Quantum bond vibrations in a C₁₆H₁₂ skeleton with one five-membered ring and two six-membered rings

In a Su–Schrieffer–Heeger model without Coulomb terms, 16 π electrons in all, each of spin ½, move on 16 carbon atoms, bonded along 1–2–3–4–5–6–7–8–9–10–11–12–13–14–15–11, 2–16–6, 5–10. The one-electron matrix h has −t on each of the 18 bonds, and each t is the coordinate of its own untruncated oscillator, with the potential (t − 1)²/κ and the quantum ω. In units of an unstrained bond's hopping, κ = 1 and ω = 0.1. Enclose the ground energy E, counted from the free oscillators' zero-point energy.

Bounds are rounded outwards (lower ones down, upper ones up), and both terms of a bond's energy are rounded so as to lower it. The tables' gaps come from the printed numbers.

At t = 1, det(x + h) = x(x² + x − 1)(x¹³ − x¹² − 16x¹¹ + 15x¹⁰ + 97x⁹ − 84x⁸ − 283x⁷ + 223x⁶ + 415x⁵ − 292x⁴ − 286x³ + 174x² + 70x − 34). The occupied Hückel levels are −2.432, −2.094, −1.733, −1.367, −1.150, −0.878, −0.618, −0.387, which before rounding give −21.319. A Lewis structure that doubles 2–16, 4–5, 6–7, 8–9, 10–11, 12–13, 14–15, at t = 2, gives E ≤ −7·3 = −21.

At any geometry the electrons' energy is at least −tr|X|, with X = h − μ, and tr|X| ≤ tr(A + XA⁻¹X)/2 for every matrix A > 0. That is quadratic in the t's, so H lies above a set of softened harmonic oscillators. For μ = 0 and a diagonal A, each atom adds −A/2. A bond gains −ct², with c the mean of 1/A on its two atoms, and its ground energy is −c/(1 − κc) + (ω/2)(√(1 − κc) − 1).
A = 2.5, as in McClelland's bound, gives E ≥ −16·1.25 − 18(0.6667 + 0.0113) = −32.204. Better, take A = 1.8 on the one atom with one bond, 2.4 on the ten atoms with two bonds and 2.8 on the five atoms with three bonds:
one bond of type 1–3: c = 115/252, 1 − κc = 137/252, energy −0.8395 − 0.0132
six bonds of type 2–2: c = 5/12, 1 − κc = 7/12, energy −0.7143 − 0.0119
eight bonds of type 2–3: c = 65/168, 1 − κc = 103/168, energy −0.6311 − 0.0109
three bonds of type 3–3: c = 5/14, 1 − κc = 9/14, energy −0.5556 − 0.01
So E ≥ −(1·1.8 + 10·2.4 + 5·2.8)/2 − 1·0.8527 − 6·0.7262 − 8·0.642 − 3·0.5656 = −31.9427.

From above, relaxing the bonds to t = 1 + κp, with p the bond order, moves the levels to −3.79, −3.34, −2.80, −2.21, −1.79, −1.47, −1.05, −0.71, at an elastic cost of 6.526. From the unrounded levels, that determinant gives E ≤ −27.803, and mixing in states with one phonon and one electron–hole pair gives E ≤ −27.878 (30 ms). The unrounded levels' HOMO–LUMO gap goes from 0.387 to 0.710. The tables give upper minus lower bound relative to the upper bound's gain over Hückel, here 6.559. The choice A = |X|, with μ at the Fermi level, makes the inequality exact at one geometry. At the relaxed one its diagonal is 1.38, 2.61, 2.09, 2.20, 2.36, 2.53, 2.07, 2.23, 2.07, 2.43, 2.31, 2.02, 2.07, 2.07, 2.02, 1.88. The first two rows are worked above, and the last bound is a separate certificate with a full matrix A.
A | E ≥ | gap
a number | −32.204 | 66%
by number of bonds | −31.9427 | 62%
|X| with every t ≈ 1.59 | no bound: the oscillators are unstable | undefined
|X| at the relaxed geometry | no bound: the oscillators are unstable | undefined
optimized (0.2 s) | −28.279 | 6.1%

The optimized A leaves frequencies of 0.12 to 0.80 times ω. Against the determinant it loses 0.476, 19% of that in the potential's minimum and 81% in zero-point energy, while the phonon admixture gains 0.075. Uncertified:
bonds | Hückel p | relaxed t | mean t in the lower bound
1–2 | 0.65 | 1.71 | 1.69
2–3 | 0.48 | 1.41 | 1.42
2–16 | 0.55 | 1.53 | 1.52
3–4 | 0.77 | 1.82 | 1.79
4–5 | 0.53 | 1.48 | 1.49
5–6 | 0.50 | 1.52 | 1.51
5–10 | 0.53 | 1.55 | 1.52
6–7 | 0.54 | 1.50 | 1.51
6–16 | 0.59 | 1.61 | 1.60
7–8 | 0.71 | 1.75 | 1.72
8–9 | 0.62 | 1.59 | 1.60
9–10 | 0.64 | 1.67 | 1.64
10–11 | 0.40 | 1.34 | 1.39
11–12, 11–15 | 0.59 | 1.60 | 1.55
12–13, 14–15 | 0.67 | 1.67 | 1.68
13–14 | 0.63 | 1.62 | 1.56

one change | range of relaxed t | E ≥, relaxed A | E ≥, optimized A | E ≤ | gap
ω = 0.03 | as above | unstable | −27.999 | −27.826 | 2.7%
ω = 0.3 | as above | unstable | −28.992 | −28.007 | 15%
ω = 0.5 | as above | unstable | −29.627 | −28.117 | 22%
ω = 1 | as above | unstable | −31.050 | −28.339 | 39%
κ = 0.1 | 1.04 to 1.08 | −22.020 | −22.019 | −21.974 | 6.9%
κ = 0.2 | 1.08 to 1.16 | −22.720 | −22.716 | −22.630 | 6.6%
κ = 0.3 | 1.12 to 1.23 | −23.418 | −23.411 | −23.285 | 6.4%
κ = 1.2 | 1.39 to 1.99 | unstable | −29.689 | −29.193 | 6.3%
κ = 1.5 | 1.47 to 2.26 | unstable | −31.827 | −31.171 | 6.7%